Certified correlations of the spin-½ XX two-leg ladder

Each cell n ∈ ℤ has spins aₙ and bₙ of length ½ (ħ = 1), and

H = Σₙ [aˣₙaˣₙ₊₁ + aʸₙaʸₙ₊₁ + bˣₙbˣₙ₊₁ + bʸₙbʸₙ₊₁ + aˣₙbˣₙ + aʸₙbʸₙ].

Bound the mean of O = bˣₙaˣₙ₊₁ + bʸₙaʸₙ₊₁, averaged over n, in every ground state, and then other correlations.

Bounds are rounded outwards (lower ones down, upper ones up). Widths come from the printed bounds.

The spectrum of O runs from −0.5 to 0.5. A matrix-product state of bond dimension χ = 48 has energy at most U = −0.8714 per cell. A ground state of H is a trial state for H + tΣₙO, so if that operator's energy is at least L(t), then t⟨O⟩ ≥ L(t) − U.

For t = 1, that operator is the sum of the translates of

K = 0.47 (aˣ₁aˣ₂ + aʸ₁aʸ₂) + 0.53 (aˣ₂aˣ₃ + aʸ₂aʸ₃) + 0.53 (bˣ₁bˣ₂ + bʸ₁bʸ₂) + 0.47 (bˣ₂bˣ₃ + bʸ₂bʸ₃) + 0.18 (aˣ₁bˣ₁ + aʸ₁bʸ₁) + 0.64 (aˣ₂bˣ₂ + aʸ₂bʸ₂) + 0.18 (aˣ₃bˣ₃ + aʸ₃bʸ₃) + 0.5 (bˣ₁aˣ₂ + bʸ₁aʸ₂) + 0.5 (bˣ₂aˣ₃ + bʸ₂aʸ₃).

The sectors of K begin at −0.7521 for total Sᶻ = 0, −0.741 for ±1, −0.451 for ±2 and 0 for ±3. So ⟨O⟩ ≥ (−0.753 + 0.8714)/1 ≥ 0.118.

For t = −2, take

K = 0.5 (aˣ₁aˣ₂ + aʸ₁aʸ₂) + 0.5 (aˣ₂aˣ₃ + aʸ₂aʸ₃) + bˣ₁bˣ₂ + bʸ₁bʸ₂ + 0.5 (aˣ₁bˣ₁ + aʸ₁bʸ₁) + 0.5 (aˣ₂bˣ₂ + aʸ₂bʸ₂) − 1.3 (bˣ₁aˣ₂ + bʸ₁aʸ₂) − 0.7 (bˣ₂aˣ₃ + bʸ₂aʸ₃).

The sectors of K begin at −1.5564 for total Sᶻ = ±½, −1.126 for ±3/2 and 0 for ±5/2. So ⟨O⟩ ≤ (−1.557 + 0.8714)/(−2) ≤ 0.343.

Averaged over translations, any state's density matrix on the consecutive sites a₁, b₁, a₂, b₂, a₃, b₃, a₄, b₄ (written a₁…b₄) has equal marginals on its first and last six spins. Minimizing the energy over all such matrices, at round values of t picked with hindsight from the optimization below, gives:

t | L(t) | ⟨O⟩
−2 | −1.504 | ≤ 0.317
−1 | −1.180 | ≤ 0.309
−0.5 | −1.037 | ≤ 0.332
0.5 | −0.794 | ≥ 0.154
1 | −0.723 | ≥ 0.148
2 | −1.076 | ≥ −0.103

With t optimized for each side, and shown rounded, the interval closes as follows. Each row rests on separate certificates, which are not printed. Widths are fractions of the operator's spectral range.

best cluster tried of each length, by L(0) | L(0) | best t (lower, upper) | ⟨O⟩ | width | time
a₁…b₂ | −1.119 | 1.297, −3.142 | −0.112 to 0.395 | 51% | 0.05 s
a₁…a₃ | −0.983 | 0.95, −1.85 | 0.018 to 0.337 | 32% | 0.06 s
a₁…b₃ | −0.935 | 0.74, −1.64 | 0.151 to 0.335 | 18% | 0.09 s
a₁…a₄ | −0.908 | 0.74, −1.19 | 0.166 to 0.308 | 14% | 0.2 s
a₁…b₄ | −0.908 | 0.74, −1.18 | 0.166 to 0.308 | 14% | 0.4 s

Without any U, a₁…b₄ allows −0.5 to 0.5; with U = −0.74999 (χ = 1), 0.028 to 0.374; with U = −0.833 (χ = 2), 0.118 to 0.334; with U = −0.8661 (χ = 4), 0.159 to 0.312.

The same method bounds other means. The last two columns, from the density matrix that gives L(0) and from the trial state, are uncertified.

operator | spectral range | proved on a₁…b₄ | width | at L(0) | trial state
aˣₙaˣₙ₊₁ + aʸₙaʸₙ₊₁ | 1 | −0.337 to −0.242 | 9.5% | −0.303 | −0.282
aˣₙbˣₙ + aʸₙbʸₙ | 1 | −0.386 to −0.198 | 19% | −0.303 | −0.308
aᶻₙbᶻₙ | 0.5 | −0.144 to 0.001 | 29% | −0.071 | −0.073
bᶻₙaᶻₙ₊₁ | 0.5 | −0.065 to 0.050 | 23% | −0.008 | −0.005
bˣₙaˣₙ₊₁ + bʸₙaʸₙ₊₁ | 1 | 0.166 to 0.308 | 14% | 0.245 | 0.236
aᶻₙaᶻₙ₊₁ | 0.5 | −0.128 to −0.020 | 22% | −0.071 | −0.061
bᶻₙaᶻₙ₊₂ | 0.5 | −0.070 to 0.046 | 23% | −0.013 | −0.006
bˣₙaˣₙ₊₂ + bʸₙaʸₙ₊₂ | 1 | −0.301 to −0.130 | 17% | −0.233 | −0.199
aᶻₙaᶻₙ₊₂ | 0.5 | −0.088 to 0.074 | 32% | −0.008 | −0.004

The signs of ⟨aᶻₙbᶻₙ⟩, ⟨bᶻₙaᶻₙ₊₁⟩, ⟨bᶻₙaᶻₙ₊₂⟩ and ⟨aᶻₙaᶻₙ₊₂⟩ stay open.